Raising a lower bound a few operators at a time: one C–C π bond and one Si–C σ bond of vinylsilane with its C2–Si bond stretched to 2.20 Å, with one electron added

Vinylsilane (C₂H₆Si, SMILES C=C[SiH3], with its heavy atoms numbered from the left), with its C2–Si bond stretched from 1.88 to 2.20 Å. Bond lengths in Å: C1–C2 1.32. We keep 4 electrons in 4 localized RHF/6-31G* orbitals, and freeze the other 28. Filled in the mean field: 1 = σ(C2–Si), 2 = π(C1–C2). Empty: 3 = π*(C1–C2), 4 = σ*(C2–Si).

Let a_p and b_p remove an up and a down electron from orbital p, and E_pq = a_p†a_q + b_p†b_q. Then H = Σ h_pq E_pq + ½ Σ (pq|rs) (E_pq E_rs − δ_qr E_ps) is defined by these rounded integrals, with h_pq = h_qp and (pq|rs) = (qp|rs) = (rs|pq). Any others are set to zero. That can drop small repulsion integrals, apart from their mean field, which we add to h. With that and the rounding, this H is only a model of the active space. Energies are in millihartree.
h11 = −1742, h22 = −1493, h33 = −1236, h44 = −1099, h14 = −243, h23 = 175
(11|11) = 552, (11|22) = 346, (11|33) = 371, (11|44) = 448, (22|22) = 449, (22|33) = 462, (22|44) = 298, (33|33) = 503, (33|44) = 319, (44|44) = 414
(12|12) = 18, (13|13) = 24, (14|14) = 112, (23|23) = 134, (24|24) = 8, (34|34) = 14
(11|14) = 79, (11|23) = −97, (22|14) = 87, (33|14) = 104, (33|23) = −3, (44|14) = 45, (44|23) = −79
(12|13) = −20, (12|24) = 9, (12|34) = −13, (13|24) = −11, (13|34) = 16, (14|23) = −42, (24|34) = −10

Here we add one electron, and keep the same orbitals and geometry.

E₀ is the lowest energy of this finite-basis H for N↑ = 3 up and N↓ = 2 down electrons. Write u_p = a_p†a_p and d_p = b_p†b_p for the occupations. ⟨H⟩ is linear in the moments, the expectation values of normal-ordered products, which make up the reduced density matrices (RDMs). As H is real, we can take the state to be real, so that a product and its adjoint have the same moment. Minimizing ⟨H⟩ over all values of the moments that meet a chosen set of necessary conditions is a semidefinite program, and gives a lower bound (the variational 2-RDM method, or bootstrap).

The N-representability conditions that we impose are:
- Sum rules: ⟨(N↑ − 3)X⟩ = ⟨(N↓ − 2)X⟩ = 0, where X is 1, a_p†a_q or b_p†b_q.
- Products of occupations have the moments of some probability distribution over determinants. Any other moment has the box bounds ±0.5.
- The square O†O has ⟨O†O⟩ ≥ 0 for every real combination O of the operators in a chosen basis, so that their moment matrix ⟨A†B⟩ is positive semidefinite. It has a block for each way of changing N↑ and N↓: a†a (with b†b and 1), a†b, b†a, aa, ba, bb, a†a†, a†b†, b†b†, a, b, a† and b†. Complete blocks give the P (pair), Q (hole pair) and G (particle–hole) conditions.

This H is small enough to diagonalize, so we do that first. To make a trial state, we take the main kets of the exact lowest state, and optimize and round their amplitudes. This trial state, which we don't normalize, gives an upper bound. In its kets, pq creates the singlet pair a_p†b_q† + a_q†b_p†, pp creates a_p†b_p†, and a lone p creates a_p†.
ψ = 200|11 22 3⟩ − 38|14 22 3⟩ − 19|22 44 3⟩ + 9|11 33 2⟩ − 9|13 22 4⟩ − 7|11 44 2⟩ − 7|14 33 2⟩ − 4|11 44 3⟩ + 3|12 33 4⟩
Its energy is U ≈ −3896.890, and its correlation energy, counted from the determinant of its most occupied natural orbitals, is 17.8. The orbitals hold 1.92, 1.99, 1.00 and 0.08 electrons, each rounded separately. By the gap we mean U minus the lower bound, and by a gain or loss a rise or fall of the lower bound. We also solve with complete blocks beforehand, and use that bound and E₀ to judge our progress and decide when to stop.

We start with the operators that come nearest to annihilating ψ, those whose ⟨A†A⟩ in ψ is under 0.7 times its average over all states with this number and spin:
Block a†a: all but the constant, u1, u2, u3, a4†a1, a4†a2, a4†a3, d1, d2, b3†b1, b3†b2, b4†b1 and b4†b2
Block a†b: all but a4†b1 and a4†b2
Block b†a: all but b3†a1, b3†a2, b3†a3, b4†a1, b4†a2 and b4†a3
Block aa: a4a1, a4a2, a4a3
Block ba: all but b1a1, b2a1, b1a2, b2a2, b1a3 and b2a3
Block bb: all but b2b1
Block a†b†: all but a4†b3† and a4†b4†
Block b†b†: all but b3†b4†
Block a: a4
Block b: b3, b4
Block a†: all but a4†
Block b†: b1†, b2†
The bound is then −4318.

At each step we look for single operators or small groups that would rule out the current minimizer, and shortlist them, mainly by cheap estimates that use ψ. We try each candidate by solving again, and keep the one that raises the bound most per operator. Those that we show or work through are picked afterwards: the winner, and a sample that favours large gains and violations. Choices are made before rounding, and ties or very near ties are broken arbitrarily. Gains, losses and computed bounds follow from the rounded gaps, so a very small gain or loss shows as zero. Moments, matrix entries, weights and other diagnostics are each rounded from unrounded values, so they can disagree in the last digits, or show as zero when small. Numbers are computed in floating point unless they are called proved. Proved bounds are rounded outwards, and the windows between them come from the printed numbers, as do percentages. By the minimizer we mean the optimal moments, taken near their analytic centre if they aren't unique.

The dual solution is a certificate: it writes ⟨H⟩ as the bound plus nonnegative terms, such as weighted squares. A term's slack is its value in ψ, so the slacks add up to the gap and show where the bound, or ψ, falls short. In a tight certificate, an operator's square can therefore have a large weight only if the operator nearly annihilates ψ. A certificate's split into squares isn't unique, so squares that we quote in different places can come from different splits.

Step 1. The gap is 421. We try 29 candidates, and show 8.
Terms with most slack, taking at most one from each block: 224(0.5 + ⟨a1†b1†b4a4⟩) has 92; 128(0.5 + ⟨u3b1†b4⟩) has 43; 42⟨u1u2u3d1d2⟩ has 39.
(a) The minimizer has ⟨u4⟩ = 1.00 (0.03 in ψ), ⟨b1†b4⟩ = −0.49 (−0.17 in ψ; coefficient −486 in ⟨H⟩, counting every term with this moment), ⟨d1⟩ = 0.99, ⟨d4⟩ = 0.01, ⟨u4d1⟩ = 0.99, ⟨u4d4⟩ = 0.01 and ⟨u4b1†b4⟩ = 0.01. For O = a4†b1† − a4†b4†,
⟨O†O⟩ = [1 − ⟨u4⟩ − ⟨d1⟩ + ⟨u4d1⟩] + [1 − ⟨u4⟩ − ⟨d4⟩ + ⟨u4d4⟩] − 2[⟨u4b1†b4⟩ − ⟨b1†b4⟩] = 0.00 + 0.00 − 1.00 = −1.00, against 0.61 in ψ.
Adding a4†b4† would constrain ⟨a1†b1†b4a4⟩, ⟨a1†a4⟩, ⟨a3†b2†b4a4⟩ and ⟨a2†b2†b4a4⟩, whose box-bound terms have slack 92 + 22 + 9 + 8 = 131. It gains 318.
(b) The minimizer has ⟨u1u4⟩ = 1.00 (0.00 in ψ), ⟨a1†a4⟩ = −0.5 (−0.12 in ψ; coefficient −486 in ⟨H⟩) and ⟨u1⟩ = 1.00. For O = a1†a4 + 0.8 u1 − 0.6 u4,
⟨O†O⟩ = [⟨u4⟩ − ⟨u1u4⟩] + 0.64⟨u1⟩ + 0.36⟨u4⟩ + 1.6⟨a1†a4⟩ − 0.96⟨u1u4⟩ = 0.00 + 0.64 + 0.36 − 0.80 − 0.96 = −0.76, against 0.47 in ψ.
Adding u1 would constrain ⟨a1†a4⟩, whose box-bound term has slack 22. It gains 191.
(c) For O = a4†b1 + a4†b4,
⟨O†O⟩ = [⟨d1⟩ − ⟨u4d1⟩] + [⟨d4⟩ − ⟨u4d4⟩] + 2[⟨b1†b4⟩ − ⟨u4b1†b4⟩] = 0.00 + 0.00 − 1.00 = −1.00, against 0.61 in ψ.
Adding a4†b1 would constrain ⟨a1†b1†b4a4⟩, ⟨a3†b1†b3a4⟩ and ⟨a2†b1†b3a4⟩, whose box-bound terms have slack 92 + 15 + 11 = 118. It gains 294.
Gains from other candidates: u2, u3 and a4†a1 → 331; a4†a3 → 110; b4†b1 → 185; b4†a1 → 123; a4†b3† → 159.
We keep a4†b4†, which puts a pair into σ*(C2–Si). To see why a4†b1† and a4†b4† go together, note that a4†b1†|14 22 3⟩ = −a4†b4†|11 22 3⟩. These kets have amplitudes −38 and 200 in ψ, so they cancel in a4†b1† − 0.19 a4†b4†. Its square averages to 0.00065 in ψ, against 0.035 for a4†b1† alone. The new certificate has a4†b4† in the square of a1†b1† − 0.94 a4†b1† − 0.79 a1†b4† + 0.44 a4†b4† + …, with weight 256, and its cross terms with a4†b4† supply all of the coefficient 224 of ⟨a1†b1†b4a4⟩ in ⟨H⟩.

Step 2. The gap is 103.2. We try 29 candidates, and show 11.
Terms with most slack: 84(0.5 − ⟨a1†b2†b3a4⟩) has 38; 62(0.5 + ⟨b1†b2†b4b3⟩) has 29.
(a) The minimizer has ⟨a2†b1†b3a4⟩ = 0.5 (0.01 in ψ; coefficient −22 in ⟨H⟩) and ⟨a3†b1†b3a4⟩ = −0.5 (−0.04 in ψ; coefficient 32 in ⟨H⟩). For A = a4†b3†, B = a2†b1† and C = a3†b1†,
⟨A†A⟩ = 1 − ⟨u4⟩ − ⟨d3⟩ + ⟨u4d3⟩ = 0.40
⟨A†B⟩ = ⟨a2†b1†b3a4⟩ = 0.5, ⟨B†B⟩ = 1 − ⟨u2⟩ − ⟨d1⟩ + ⟨u2d1⟩ = 0.00
⟨A†C⟩ = ⟨a3†b1†b3a4⟩ = −0.5, ⟨B†C⟩ = −⟨a2†a3⟩ + ⟨d1a2†a3⟩ = 0.00, ⟨C†C⟩ = 1 − ⟨u3⟩ − ⟨d1⟩ + ⟨u3d1⟩ = 0.01
So O = A − 0.9B + 0.9C has ⟨O†O⟩ = −1.4, against 0.87 in ψ.
Adding a4†b3† would constrain ⟨a1†b2†b3a4⟩, ⟨a3†b1†b3a4⟩ and ⟨a2†b1†b3a4⟩, whose box-bound terms have slack 38 + 15 + 11 = 64. It gains 66.0.
(b) The minimizer has ⟨a1†b2†b3a4⟩ = 0.5 (0.05 in ψ; coefficient −84 in ⟨H⟩), ⟨u1u4⟩ = 0.58 (0.00 in ψ), ⟨u1⟩ = 0.98, ⟨d3⟩ = 0.03 and ⟨d2d3⟩ = 0.00. For O = b2†b3 − 0.7 a4†a1,
⟨O†O⟩ = [⟨d3⟩ − ⟨d2d3⟩] + 0.49[⟨u1⟩ − ⟨u1u4⟩] − 1.4⟨a1†b2†b3a4⟩ = 0.03 + 0.20 − 0.70 = −0.47, against 0.41 in ψ.
Adding a4†a1 would constrain ⟨a1†b2†b3a4⟩, whose box-bound term has slack 38. It gains 40.2.
Gains from other candidates: d1 → 2.8; b3†b1 → 37.1; b3†b2 → 53.0; b4†b1 → 28.3; a4†b1 → 26.2; b2a1, b1a2 and b1a3 → 57.3; b1a2 → 9.3; a1†a2† and a3†a4† → 2.7; b3†b4† → 27.2.
We keep a4†b3†, which puts a pair into π*(C1–C2) and σ*(C2–Si). The new certificate has a4†b3† in the square of a1†b2† − 0.38 a3†b1† + 0.26 a2†b1† − 0.17 a4†b3† + …, with weight 249, and its cross terms with a4†b3† supply all of the coefficient −84 of ⟨a1†b2†b3a4⟩ in ⟨H⟩.

Step 3. The gap is 37.2. We try 22 candidates.
Terms with most slack: 62(0.5 + ⟨b1†b2†b4b3⟩) has 29.
The off-diagonal moments that lower the minimizer's energy most, relative to ψ, are ⟨b1†b2†b4b3⟩ = −0.5 (−0.03 in ψ; coefficient 62 in ⟨H⟩), ⟨u1b2†b3⟩ = 0.04 (−0.05 in ψ; coefficient −194 in ⟨H⟩) and ⟨b1†b4⟩ = −0.13 (−0.17 in ψ; coefficient −486 in ⟨H⟩).
As a check, we then solve for each operator not yet in block a†a, with these gains: the constant → 2.3; u1 → 2.5; u2 → 2.2; u3 → 1.4; a4†a1 → 2.5; a4†a2 → 0.1; a4†a3 → 0.1; d1 → 2.3; d2 → 2.2; b3†b1 → 24.5; b3†b2 → 20.2; b4†b1 → 26.2; b4†b2 → 25.5.
And for each not yet in block a†b: a4†b1 → 0.3; a4†b2 → 0.3.
And for each not yet in block bb: b2b1 → 25.6.
And for each not yet in block b†b†: b3†b4† → 25.6.
The best of these is also the best of our candidates. We keep b4†b1, which moves an electron from σ(C2–Si) to σ*(C2–Si). The new certificate has b4†b1 in the square of b2†b3 − 0.61 a1†a4 + 0.25 a3†a2 − 0.19 b4†b1 + …, with weight 165, and its cross terms with b4†b1 supply all of the coefficient 62 of ⟨b1†b2†b4b3⟩ in ⟨H⟩.

If a square averages to −v at the minimizer, forcing it up to zero should raise the bound by about kv²/2, where k is its stiffness. A new operator often gains more than that, since it allows other squares too. One extra solve gives the stiffness of every square: 1/k = gᵀ(∇²Φ)⁻¹g, where g is the gradient of that average with respect to the independent moments, and Φ = −μ Σ log det is the interior-point solver's barrier, summed over the blocks and scalar inequalities, at the central path's point with μ = gap/200. These estimates can be a poor guide, so we leave them out at steps where box bounds account for much of the gap.

Step 4. The gap is 10.97. We try 22 candidates, and show 10.
Slack in each block or other part of the certificate, leaving out any that rounds to zero: determinants 0.2, a†a 4.1, a†b 1.7, a†b† 5.0.
Terms with most slack: the square of a1†b2† − 0.42 a4†b2† + 0.38 a1†b3† − 0.21 a4†b3† + … with weight 180 has 3.6; the square of b2†b3 − 0.44 a1†a4 + 0.23 a3†a2 − 0.18 b1†b4 + … with weight 184 has 3.1; the square of a1†b3 + 0.99 a1†b2 + 0.34 a2†b1 + 0.23 a3†b4 + … with weight 113 has 1.5.
The minimizer has ⟨d2b1†b4⟩ = −0.13 (−0.16 in ψ; coefficient 156 in ⟨H⟩) and ⟨b1†b2†b4b3⟩ = −0.12 (−0.03 in ψ; coefficient 62 in ⟨H⟩). For A = b1†b2†, B = b2†b4† and C = b3†b4†,
⟨A†A⟩ = 1 − ⟨d1⟩ − ⟨d2⟩ + ⟨d1d2⟩ = 0.015
⟨A†B⟩ = ⟨b1†b4⟩ − ⟨d2b1†b4⟩ = −0.011, ⟨B†B⟩ = 1 − ⟨d2⟩ − ⟨d4⟩ + ⟨d2d4⟩ = 0.016
⟨A†C⟩ = ⟨b1†b2†b4b3⟩ = −0.118, ⟨B†C⟩ = −⟨b2†b3⟩ + ⟨d4b2†b3⟩ = −0.041, ⟨C†C⟩ = 1 − ⟨d3⟩ − ⟨d4⟩ + ⟨d3d4⟩ = 0.94
So O = A + 0.6B + 0.2C has ⟨O†O⟩ = −0.012, against 0.038 in ψ.
Adding b3†b4† would give the enlarged matrix the lowest eigenvalue −0.018, whose eigenvector's square has stiffness 5800, which suggests a gain of 0.94. It gains 1.46.
Other candidates:
add | lowest eigenvector of the enlarged matrix | eigenvalue −v | eigenvector's square in ψ | k | kv²/2 | gain
1 | 0.6 a1†a4 − 0.6 b2†b3 + 0.4 b1†b4 + 0.2 + … | −0.022 | 0.012 | 9600 | 2.3 | 4.28
u1 | 0.6 b2†b3 − 0.5 a1†a4 − 0.5 b1†b4 − 0.2 u1 + … | −0.033 | 0.012 | 5400 | 2.9 | 5.33
u1, a4†a1, b3†b2 | 0.6 b1†b4 − 0.5 b2†b3 + 0.4 a1†a4 − 0.2 a2†a3 + … | −0.062 | 0.020 | 3200 | 6.2 | 8.83
u1, b3†b2 | 0.6 a1†a4 + 0.5 b1†b4 − 0.4 b2†b3 − 0.3 a2†a3 + … | −0.051 | 0.021 | 3400 | 4.4 | 7.73
a4†a1 | 0.8 b2†b3 − 0.5 b1†b4 − 0.2 a4†a1 − 0.1 u4 + … | −0.025 | 0.017 | 15000 | 4.7 | 4.55
a4†a1, d1, b3†b2 | 0.6 b1†b4 − 0.6 b2†b3 + 0.4 a1†a4 + 0.2 d1 + … | −0.058 | 0.019 | 3800 | 6.4 | 8.93
a4†a3 | 0.7 a1†a3 + 0.4 a1†a2 + 0.3 a2†a4 − 0.1 a4†a3 + … | −0.0026 | 0.014 | 13000 | 0.04 | 0.05
d1 | 0.6 a1†a4 − 0.6 b2†b3 + 0.4 b1†b4 + 0.2 d1 + … | −0.022 | 0.012 | 9600 | 2.3 | 4.30
b2b1 | 0.6 b3b1 − 0.6 b4b3 + 0.5 b4b2 − 0.2 b2b1 | −0.018 | 0.015 | 5800 | 0.94 | 1.46
We keep u1, which counts the up electrons in σ(C2–Si). Note that a1†a4|14 22 3⟩ = u1|11 22 3⟩ and a1†a4|13 22 4⟩ = −u1|11 22 3⟩. In ψ, |14 22 3⟩, |13 22 4⟩ and |11 22 3⟩ have amplitudes −38, −9 and 200, so they cancel in a1†a4 + 0.14 u1. Its square averages to 0.016 in ψ, against 0.030 for a1†a4 alone. The new certificate has u1 in the square of a1†a4 − 0.74 b2†b3 + 0.19 b1†b4 + 0.15 u1 + …, with weight 243, and its cross terms with u1 supply −55 of the coefficient −194 of ⟨u1b2†b3⟩ in ⟨H⟩.

Step 5. The gap is 5.64. We try 20 candidates, and show 10.
Terms with most slack: the square of a1†b2† − 0.15 a4†b3† − 0.12 a3†b1† + 0.11 a2†b1† + … with weight 297 has 2.3; the square of a1†a4 − 0.77 b2†b3 + 0.17 b1†b4 + 0.16 b4†b1 + … with weight 245 has 1.3.
The minimizer has ⟨u3⟩ = 0.61 (1.00 in ψ). For A = b1†b4, B = a2†a3, C = u1 and D = b3†b2,
⟨A†A⟩ = ⟨d4⟩ − ⟨d1d4⟩ = 0.0347
⟨A†B⟩ = ⟨a2†b4†b1a3⟩ = −0.0013, ⟨B†B⟩ = ⟨u3⟩ − ⟨u2u3⟩ = 0.0145
⟨A†C⟩ = ⟨u1b1†b4⟩ = −0.1401, ⟨B†C⟩ = ⟨u1a2†a3⟩ = 0.017, ⟨C†C⟩ = ⟨u1⟩ = 0.98
⟨A†D⟩ = −⟨b1†b2†b4b3⟩ = 0.0996, ⟨B†D⟩ = ⟨a2†b2†b3a3⟩ = −0.067, ⟨C†D⟩ = ⟨u1b2†b3⟩ = 0.024, ⟨D†D⟩ = ⟨d2⟩ − ⟨d2d3⟩ = 0.96
So O = A − 0.7B + 0.16C − 0.16D has ⟨O†O⟩ = −0.0035, against 0.028 in ψ.
Adding b3†b2 would give eigenvalue −0.015 and stiffness 13000, so we expect 1.5. It gains 2.40.
Other candidates:
add | eigenvector | −v | in ψ | k | kv²/2 | gain
u2 | 0.6 a1†a4 − 0.6 b2†b3 + 0.4 u1 − 0.3 u2 + … | −0.0036 | 0.0016 | 44000 | 0.29 | 0.26
u3 | 0.6 b2†b3 − 0.4 b1†b4 − 0.4 u1 + 0.3 u3 + … | −0.0061 | 0.0027 | 17000 | 0.32 | 0.46
a4†a1 | 0.8 b2†b3 − 0.5 b1†b4 − 0.2 a1†a4 − 0.2 a4†a1 + … | −0.011 | 0.0088 | 18000 | 1.1 | 1.72
b3†b1 | 0.9 b2†b4 + 0.3 b3†b4 + 0.3 b2†b1 + 0.1 b3†b1 + … | −0.0051 | 0.010 | 4800 | 0.06 | 0.05
a4†b1 | 0.6 a3†b3 − 0.6 a4†b4 + 0.3 a1†b1 − 0.2 a4†b1 + … | −0.0039 | 0.00035 | 13000 | 0.10 | 0.15
a1†a2†, a2†a4† | 0.7 a1†a2† + 0.7 a2†a4† | −0.010 | 0 | 7100 | 0.36 | 0.17
a1†a3†, a3†a4† | 0.7 a1†a3† − 0.7 a3†a4† | −0.010 | 0 | 7100 | 0.36 | 0.17
a1†a4†, a2†a3† | 0.7 a1†a4† − 0.7 a2†a3† | −0.0095 | 0 | 1900 | 0.09 | 0.06
b3†b4† | 0.9 b1†b2† + 0.3 b2†b4† + 0.3 b1†b3† + 0.1 b3†b4† | −0.0044 | 0.0085 | 6000 | 0.06 | 0.03
We keep b3†b2, which moves an electron from π(C1–C2) to π*(C1–C2).

Step 6. The gap is 3.24. We try 20 candidates, and show 8.
The minimizer has ⟨b2†b3⟩ = 0.02 (−0.05 in ψ; coefficient 350 in ⟨H⟩) and ⟨u4d1⟩ = 0.44 (0.02 in ψ). For A = a3†b3, B = a4†b4, C = a4†b1 and D = a3†b2,
⟨A†A⟩ = ⟨d3⟩ − ⟨u3d3⟩ = 0.0094
⟨A†B⟩ = −⟨a3†b4†b3a4⟩ = −0.0062, ⟨B†B⟩ = ⟨d4⟩ − ⟨u4d4⟩ = 0.0208
⟨A†C⟩ = −⟨a3†b1†b3a4⟩ = 0.0291, ⟨B†C⟩ = ⟨b1†b4⟩ − ⟨u4b1†b4⟩ = −0.1022, ⟨C†C⟩ = ⟨d1⟩ − ⟨u4d1⟩ = 0.527
⟨A†D⟩ = ⟨b2†b3⟩ − ⟨u3b2†b3⟩ = 0.0565, ⟨B†D⟩ = −⟨a3†b4†b2a4⟩ = −0.0185, ⟨C†D⟩ = −⟨a3†b1†b2a4⟩ = 0.000, ⟨D†D⟩ = ⟨d2⟩ − ⟨u3d2⟩ = 0.410
So O = A − B − 0.24C − 0.2D has ⟨O†O⟩ = −0.0037, against 0.00024 in ψ.
Adding a4†b1 would give eigenvalue −0.0033 and stiffness 15000, so we expect 0.08. It gains 0.12.
Other candidates:
add | eigenvector | −v | in ψ | k | kv²/2 | gain
u2 | 0.7 a1†a4 − 0.4 b2†b3 + 0.4 u1 − 0.3 u2 + … | −0.0030 | 0.00076 | 60000 | 0.27 | 0.23
u3 | 0.8 b2†b3 − 0.4 d4 + 0.3 u3 + 0.2 b1†b4 + … | −0.0013 | 0.0035 | 26000 | 0.02 | 0.03
a4†a1 | 0.6 b1†b4 − 0.5 b2†b3 − 0.4 a2†a3 + 0.1 a4†a1 + … | −0.0063 | 0.0056 | 54000 | 1.1 | 1.10
d1 | 0.7 b2†b3 − 0.4 a1†a4 − 0.3 u1 + 0.3 d1 + … | −0.0010 | 0.00081 | 59000 | 0.03 | 0.07
d2 | 0.6 a1†a4 − 0.5 b2†b3 + 0.4 u1 − 0.3 d2 + … | −0.0017 | 0.00082 | 120000 | 0.17 | 0.25
a1†a3†, a2†a4† | 0.7 a1†a3† − 0.7 a2†a4† | −0.0052 | 0 | 31000 | 0.42 | 0.40
a1†a3†, a3†a4† | 0.7 a1†a3† − 0.7 a3†a4† | −0.010 | 0 | 9300 | 0.47 | 0.17
We keep a4†a1, which moves an electron from σ(C2–Si) to σ*(C2–Si).

Step 7. The gap is 2.142. We try 17 candidates, and show 7.
Slack by part: determinants 0.33, a†a 0.92, a†b 0.19, bb 0.04, a†b† 0.62, b†b† 0.04.
add | eigenvector | −v | in ψ | k | kv²/2 | gain
u2 | 0.7 a1†a4 − 0.4 b2†b3 + 0.4 u1 − 0.3 u2 + … | −0.0020 | 0.0014 | 65000 | 0.13 | 0.122
u2, u3 | 0.7 a1†a4 + 0.3 u3 + 0.3 b1†b4 − 0.3 u2 + … | −0.0056 | 0.0014 | 14000 | 0.22 | 0.267
u3 | 0.6 a1†a4 + 0.5 b1†b4 − 0.4 d4 + 0.3 u3 + … | −0.0035 | 0.0029 | 28000 | 0.17 | 0.253
b3†b1 | 0.5 a2†a4 − 0.5 b2†b4 + 0.4 a2†a1 − 0.06 b3†b1 + … | −0.0011 | 0.0034 | 21000 | 0.013 | 0.017
a4†b1 | 0.6 a4†b4 − 0.5 a3†b3 − 0.4 a2†b2 + 0.2 a4†b1 + … | −0.0033 | 0.00043 | 18000 | 0.10 | 0.169
a1†a2†, a2†a4† | 0.7 a1†a2† + 0.7 a2†a4† | −0.0086 | 0 | 13000 | 0.48 | 0.163
a1†a3†, a3†a4† | 0.7 a1†a3† − 0.7 a3†a4† | −0.0086 | 0 | 13000 | 0.48 | 0.163
We keep u3, which counts the up electrons in π*(C1–C2). Note that b1†b4|14 22 3⟩ = u3|11 22 3⟩. These kets have amplitudes −38 and 200 in ψ, so they cancel in b1†b4 + 0.19 u3. Its square averages to 0.016 in ψ, against 0.043 for b1†b4 alone. The new certificate has u3 in the square of b1†b4 + 0.48 a1†a4 − 0.38 d4 + 0.18 u3 + …, with weight 100, and its cross terms with u3 supply 36 of the coefficient 208 of ⟨u3b1†b4⟩ in ⟨H⟩.

Step 8. The gap is 1.889. We try 15 candidates.
Terms with most slack: the square of a1†a4 + 0.99 b1†b4 − 0.33 d4 − 0.29 b2†b3 + … with weight 155 has 0.45; 224⟨u1u2u4d1d4⟩ has 0.25; the square of a1†b1† − 0.97 a4†b1† − 0.43 a1†b4† + 0.36 a4†b4† + … with weight 176 has 0.24.
As a check, we then solve for each operator not yet in block a†a, with these gains: the constant → 0.014; u2 → 0.014; a4†a2 → 0.000; a4†a3 → 0.025; d1 → 0.118; d2 → 0.016; b3†b1 → 0.001; b4†b2 → 0.002.
And for each not yet in block a†b: a4†b1 → 0.201; a4†b2 → 0.150.
The best of these is also the best of our candidates. We keep a4†b1, which moves an electron from σ(C2–Si) to σ*(C2–Si) and flips its spin.

Step 9. The gap is 1.688. We try 15 candidates, and show 7.
(a) The minimizer has ⟨u4d3⟩ = 0.019 (0.004 in ψ) and ⟨u4b2†b3⟩ = 0.03 (−0.01 in ψ; coefficient −158 in ⟨H⟩). For A = a4†b3, B = a3†b4 and C = a4†b2,
⟨A†A⟩ = ⟨d3⟩ − ⟨u4d3⟩ = 0.0024
⟨A†B⟩ = −⟨a3†b3†b4a4⟩ = −0.0004, ⟨B†B⟩ = ⟨d4⟩ − ⟨u3d4⟩ = 0.0044
⟨A†C⟩ = ⟨b2†b3⟩ − ⟨u4b2†b3⟩ = −0.034, ⟨B†C⟩ = −⟨a3†b2†b4a4⟩ = −0.041, ⟨C†C⟩ = ⟨d2⟩ − ⟨u4d2⟩ = 0.67
So O = A + 0.8B + 0.1C has ⟨O†O⟩ = −0.0021, against 0.00092 in ψ.
Adding a4†b2 would give eigenvalue −0.0022 and stiffness 33000, so we expect 0.080. It gains 0.069.
(b) The minimizer has ⟨u2u3⟩ = 0.70 (1.00 in ψ) and ⟨u4⟩ = 0.32 (0.03 in ψ). For A = a1†a4† and B = a2†a3†,
⟨A†A⟩ = 1 − ⟨u1⟩ − ⟨u4⟩ + ⟨u1u4⟩ = 0
⟨A†B⟩ = ⟨a1†a4†a3a2⟩ = 0.0066, ⟨B†B⟩ = 1 − ⟨u2⟩ − ⟨u3⟩ + ⟨u2u3⟩ = 0
So O = A − B has ⟨O†O⟩ = −0.013, against 0 in ψ.
Adding a1†a4† and a2†a3† would give eigenvalue −0.0066 and stiffness 1500, so we expect 0.033. They gain 0.019.
(c) The minimizer has ⟨u4⟩ = 0.32 (0.03 in ψ) and ⟨u1u3⟩ = 0.69 (0.97 in ψ). For A = a1†a3† and B = a2†a4†,
⟨A†A⟩ = 1 − ⟨u1⟩ − ⟨u3⟩ + ⟨u1u3⟩ = 0
⟨A†B⟩ = ⟨a1†a3†a4a2⟩ = 0.0035, ⟨B†B⟩ = 1 − ⟨u2⟩ − ⟨u4⟩ + ⟨u2u4⟩ = 0
So O = A − B has ⟨O†O⟩ = −0.0070, against 0 in ψ.
Adding a1†a3† and a2†a4† would give eigenvalue −0.0035 and stiffness 29000, so we expect 0.18. They gain 0.169.
Gains from other candidates: u2 → 0.033; d1 → 0.059; a1†a2† and a1†a3† → 0.035; a2†a4† and a3†a4† → 0.035.
We keep a1†a3† and a2†a4†.

Step 10. The gap is 1.519. We try 16 candidates, and show 10.
Slack by part: determinants 0.28, a†a 0.67, a†b 0.18, bb 0.04, a†b† 0.31, b†b† 0.04.
(a) The minimizer has ⟨u4d3⟩ = 0.014 (0.004 in ψ) and ⟨u1d3⟩ = 0.014 (0.005 in ψ). For A = a3†b4, B = a4†b3, C = a1†b3 and D = a4†b2,
⟨A†A⟩ = ⟨d4⟩ − ⟨u3d4⟩ = 0.0038
⟨A†B⟩ = −⟨a3†b3†b4a4⟩ = 0.00057, ⟨B†B⟩ = ⟨d3⟩ − ⟨u4d3⟩ = 0.0028
⟨A†C⟩ = −⟨a1†b4†b3a3⟩ = 0.00161, ⟨B†C⟩ = −⟨d3a1†a4⟩ = 0.0023, ⟨C†C⟩ = ⟨d3⟩ − ⟨u1d3⟩ = 0.0027
⟨A†D⟩ = −⟨a3†b2†b4a4⟩ = −0.0442, ⟨B†D⟩ = ⟨b2†b3⟩ − ⟨u4b2†b3⟩ = −0.0381, ⟨C†D⟩ = −⟨a1†b2†b3a4⟩ = −0.0439, ⟨D†D⟩ = ⟨d2⟩ − ⟨u4d2⟩ = 0.766
So O = A + 0.9B + 0.8C + 0.14D has ⟨O†O⟩ = −0.0021, against 0.00058 in ψ.
Adding a4†b2 would give eigenvalue −0.0012 and stiffness 21000, so we expect 0.015. It gains 0.016.
(b) The minimizer has ⟨u1u3⟩ = 0.78 (0.97 in ψ). For A = a1†a2† and B = a1†a3†,
⟨A†A⟩ = 1 − ⟨u1⟩ − ⟨u2⟩ + ⟨u1u2⟩ = 0
⟨A†B⟩ = −⟨a2†a3⟩ + ⟨u1a2†a3⟩ = −0.0056, ⟨B†B⟩ = 1 − ⟨u1⟩ − ⟨u3⟩ + ⟨u1u3⟩ = 0
So O = A + B has ⟨O†O⟩ = −0.011, against 0 in ψ.
Adding a1†a2† would give eigenvalue −0.0060 and stiffness 20000, so we expect 0.36. It gains 0.222.
Gains from other candidates: a4†a3 and b3†b1 → 0.018; a4†a3, b3†b1 and b4†b2 → 0.028; d1 → 0.167; d2 → 0.030; b3†b1 → 0.010; b3†b1 and b4†b2 → 0.020; b4†b2 → 0.013; a3†a4† → 0.222.
We keep a1†a2†, which puts a pair into σ(C2–Si) and π(C1–C2). Since a1†a2† puts an electron into the nearly full π(C1–C2), it nearly annihilates ψ, and its square averages to about 0 there.

With 11 operators added, the bound is −3898.187 and the gap is 1.297. We stop here, because little is left to gain in this way.

To judge what completing one block would gain, we can add up kv²/2 over the negative eigenvectors that it would have at the last minimizer:
block | lowest eigenvalue | Σ kv²/2 | gain
a†a | −0.0018 | 0.069 | 0.136
a†b | −0.0019 | 0.037 | 0.034
b†a | 0.0025 | 0 | 0.000
aa | 0.019 | 0 | 0.000
ba | 0.0025 | 0 | 0.000
bb | 0 | 0 | 0.000
a†a† | −0.0073 | 0.043 | 0.024
b†b† | 0 | 0 | 0.000
Completing every block, which gives all of P, Q and G, would leave a gap of 1.096. Adding the T1 and T2 conditions as well, ⟨O†O + OO†⟩ ≥ 0 for every cubic O, would leave 0.148.

To see which of the first 9 choices still matter, we take each out of the final basis in turn:
operators | gain when added | loss if removed now
a4†b4† | 318 | 17.47
a4†b3† | 66.0 | 1.90
b4†b1 | 26.2 | 1.94
u1 | 5.33 | 0.828
b3†b2 | 2.40 | 2.03
a4†a1 | 1.10 | 0.575
u3 | 0.253 | 0.100
a4†b1 | 0.201 | 0.109
a1†a3†, a2†a4† | 0.169 | 0.391

The sum-of-squares certificate for the conditions that we chose, rounded to rational numbers and verified in exact arithmetic, proves E₀ ≥ −3898.187. These are some of its main squares:
weight | operator | slack
324 | a1†b1† − 0.19 a1†b4† + 0.11 a4†b4† + 0.09 a4†b1† + … | 0.01
251 | a1†a4 + 0.65 b1†b4 − 0.45 a2†a3 − 0.42 b2†b3 + … | 0.30
250 | a4†b1† − 0.24 a1†b4† − 0.15 a4†b4† + 0.05 a3†b3† + … | 0.04
174 | a1†b4 − 0.43 a4†b4 − 0.19 a4†b1 + 0.13 a1†b1 + … | 0.04
157 | a2†b3† − 0.75 a1†b4† + 0.11 a4†b4† + 0.09 a3†b3† | 0.04
121 | a2†b2 + 0.71 a1†b1 − 0.12 a4†b1 − 0.1 a3†b3 + … | 0.06
Note that a1†b1†|22 44 3⟩ = a4†b4†|11 22 3⟩. These kets have amplitudes −19 and 200 in ψ, so they cancel in a1†b1† + 0.095 a4†b4†. Its square averages to 0.000017 in ψ, against 0.0084 for a1†b1† alone.

With the trial state, we have proved −3898.187 ≤ E₀ ≤ −3896.890, a window of 1.297, or 7.3% of ψ's correlation energy. Our earlier diagonalization gave E₀ ≈ −3897.038, so the lower bound is off by 1.149 and the upper by 0.148.